Exactly solvable pieces for the mixed-spin (1, 3/2) Heisenberg model on a modulated body-centred cubic lattice, J = (1, 1/4)

Spins 1 (A sites) and 3/2 (B sites) sit on an infinite body-centred cubic lattice with a periodic pattern of couplings. Its 3D cell has four sites (A1, A2, B1, B2), and B1(0,−1,−1) is B1 shifted by (0,−1,−1) cells. Each cell's 16 bonds form two symmetry classes:
class 1, J₁ = 1: A1–B1, A1–B1(0,−1,−1), A1–B2, A1–B2(−1,−1,0), A2–B1, A2–B1(0,−1,−1), A2–B2, A2–B2(−1,−1,0) (making sheets)
class 2, J₂ = 1/4: A1–B1(1,0,0), A1–B1(0,−1,0), A1–B2(0,−1,0), A1–B2(0,0,1), A2–B1(0,0,−1), A2–B1(−1,−1,−1), A2–B2(−1,0,0), A2–B2(−1,−1,−1) (making sheets)
H = Σ J Sᵢ·Sⱼ counts each bond once, with ħ = 1. Bound the ground-state energy per site, e.

Decimal bounds are rounded outwards (lower ones down, upper ones up). Gaps and percentages come from the printed numbers.

Let cₖ be the mean of ⟨S·S⟩ over class k. The classes have 2 and 2 bonds per site, so e = 2c₁ + (1/2)c₂. An operator inequality on a small piece, averaged over its symmetry copies, constrains c₁ and c₂ in any state. Minimizing e under such constraints gives a lower bound. A piece's sites are numbered as listed, and a sum of spins shares its letter with its quantum number.

Single bonds allow −5/2 ≤ c₁, c₂ ≤ 3/2 for spins 1 and 3/2, so e ≥ −25/4, with the optimum c = (−5/2, −5/2).

Stars.
(a) On the four-arm star {A1, B1, B2, B1(0,−1,−1), B2(−1,−1,0)}, K = S₂+S₃+S₄+S₅ and T = S₁+K give S₁·K = (1/2)T(T+1) − (1/2)K(K+1) − 1, with minimum −7 at (K, T) = (6, 5) (next −6 at (5, 4), then −5 at (4, 3)). Its four bonds of class 1 give 4c₁ ≥ −7, which the last optimum's −10 violates.
(b) On the eight-arm star {A1, B1, B2, B1(1,0,0), B1(0,−1,0), B2(0,−1,0), B2(0,0,1), B1(0,−1,−1), B2(−1,−1,0)}, K = S₂+…+S₉ and T = S₁+K give S₁·K = (1/2)T(T+1) − (1/2)K(K+1) − 1, with minimum −13 at (K, T) = (12, 11) (next −12 at (11, 10), then −11 at (10, 9)). Its bonds 1–2, 1–3, 1–8, 1–9 (class 1) and 1–4, 1–5, 1–6, 1–7 (class 2) give 4c₁ + 4c₂ ≥ −13, which the last optimum's −20 violates.
By (a) and (b), e = (3/8)(4c₁) + (1/8)(4c₁ + 4c₂) ≥ −21/8 − 13/8 = −17/4, now at c = (−7/4, −3/2).

Complete multipartite pieces.
(c) On the complete bipartite graph of 2 + 4 sites {A1, A2, B1, B2, B1(0,−1,−1), B2(−1,−1,0)}, K = S₁+S₂, L = S₃+S₄+S₅+S₆ and T = K+L give K·L = (1/2)T(T+1) − (1/2)L(L+1) − (1/2)K(K+1), with minimum −14 at (K, L, T) = (2, 6, 4) (next −12 at (2, 5, 3)). Its eight bonds of class 1 give 8c₁ ≥ −14, which the last optimum's −14 just meets.
They gain nothing, as c = (−7/4, −3/2) still satisfies all 5 inequalities kept for these pieces. The others aren't listed here.

Trial states give upper bounds.
Put B1 and B2 down and A1 and A2 up in every cell. Then 8 of 8 and 8 of 8 bonds are antiparallel, so c = (−3/2, −3/2) and e ≤ −15/4 = −3.75.
On each antiparallel bond of class 1, with i up and j down, now apply exp(−2iθ SˣᵢSʸⱼ), and write s = sin θ, u = cos θ. These gates commute, and a partner of spin S shortens a site's mean spin by u^(2S). Summing 2S over a site's partners gives m = 12 (A1, A2) and 8 (B1, B2). With g = uᵐ⁻¹, a gated bond's ⟨S·S⟩ is multiplied by gᵢgⱼ + s(gᵢ + gⱼ), and any other's by u^(2S) for each partner that its ends don't share:
  c₁ = −(3/2)u¹⁸ − (3/2)su⁷ − (3/2)su¹¹
  c₂ = −(3/2)u²⁰
At s = 0.08, c ≈ (−1.64895, −1.40672) and e ≤ −4.0012.

Each row keeps the pieces above it, except in the last column. Gaps run from the exact fractions above to the −4.0012 of the gated state, relative to its magnitude.
pieces added | inequalities kept for these pieces (the strongest for each left side) | e ≥ | gap | e ≥ from these and single bonds
single bonds | 4 | −6.2500 | 56% | −6.2500
stars | 7 | −4.2500 | 6.2% | −4.2500
complete multipartite pieces | 5 | −4.2500 | 6.2% | −4.3750
The last column also rests on:
  4c₁ + 4c₂ ≥ −14, from equal weights on the complete bipartite graph of 2 + 4 sites {A1, A2(1,0,0), B2, B1(1,0,0), B2(0,−1,0), B1(0,−1,−1)}
  for complete multipartite pieces, e = (3/16)(8c₁) + (1/8)(4c₁ + 4c₂) ≥ −21/8 − 7/4 = −35/8
Of the inequalities kept in all rows together, eight aren't printed above, as no bound in the table needs them.

So −4.2500 ≤ e ≤ −4.0012. The gated state leaves slack 0.4042 in (a) and 0.7773 in (b). Multiplied by 3/8 and 1/8, that is 61% and 39% of the gap of 0.2488. With e ≤ −4.0012, single bonds and the lettered inequalities force −1.750 ≤ c₁ ≤ −1.584; −1.666 ≤ c₂ ≤ −1.002. Separable pairs have c₁ ≥ −3/2, so there are entangled bonds in class 1.

Varying J₂ alone also uses:
  4c₂ ≥ −7, from equal weights on the four-arm star {A1, B1(1,0,0), B1(0,−1,0), B2(0,−1,0), B2(0,0,1)}
The bound is then a broken line:
J₂ | optimal c | e ≥
0 to 1 | (−7/4, −3/2) | −7/2 − 3J₂
1 to 2 | (−3/2, −7/4) | −3 − (7/2)J₂